Onsager's bound for 6 line charges in a round harmonic trap

6 classical line charges (or point vortices) move in a plane: 4 of kind A (charge q = 1, stiffness s = 1) and 2 of kind B (charge q = 2, stiffness s = 8). A pair at distance r has the energy −qq′ ln r, and the trap gives each particle qsρ²/2, where ρ is its distance from the centre. Enclose the lowest energy E₀.

Bounds are rounded outwards (lower ones down, upper ones up). Percentage gaps come from the printed bounds.

Onsager's idea is to smear each charge over a disc of radius a. By Newton's theorem that can only lower the repulsions, and it adds the self-energy q²(1/8 − ½ ln a). The result is a charged fluid, whose energy is convex in its density, so it can't lie below the fluid's equilibrium.

The fluid. A layer that encloses the charge y balances at ρ² = y/s, and adds (y/2)(1 − ln(y/s)) per unit charge, whose integral is y²(3/8 − ¼ ln(y/s)). Stiffer kinds lie inside, with empty gaps between them.
kind | y | ρ | energy
B | 0 to 4 | 0 to 0.707 | 8.77
A | 4 to 8 | 2 to 2.828 | −9.73
The total is −0.96.

Smearing also raises a particle's trap energy by (1/4)qsa². The two costs are least at a² = q/s, when the disc has the fluid's density, and then total q²(3/8 − ½ ln a). The table uses the unrounded a.
kind | a | cost each | cost in all
A | 1 | 0.375 | 1.50
B | 0.5 | 2.88629 | 5.77
Subtracting 7.27 gives E₀ ≥ −8.23.

The best of 300 numerical descents gives −8.23 ≤ E₀ ≤ −7.14. Its particles lie at these ρ:
kind | fluid | crystal | 2a | median distance to the nearest particle of any kind
A | 2.00–2.83 | 4 at 2.34 | 2.00 | 2.12
B | 0.00–0.71 | 2 at 0.36 | 1.00 | 0.71

Overlapping discs account for 5.6% of the gap (uncertified, from unrounded values): 1 BB pair within 1.00, the closest at 0.71. The rest is the smeared crystal's energy above the fluid's. Relative to Σq² = 12, the gap is 9.1%. Other shapes, each at its best size, do no better:
smearing | lower bound | gap
hollow rings | −8.81 | 14%
Gaussian clouds | −8.46 | 11%
discs of one radius, 0.577 | −8.75 | 13%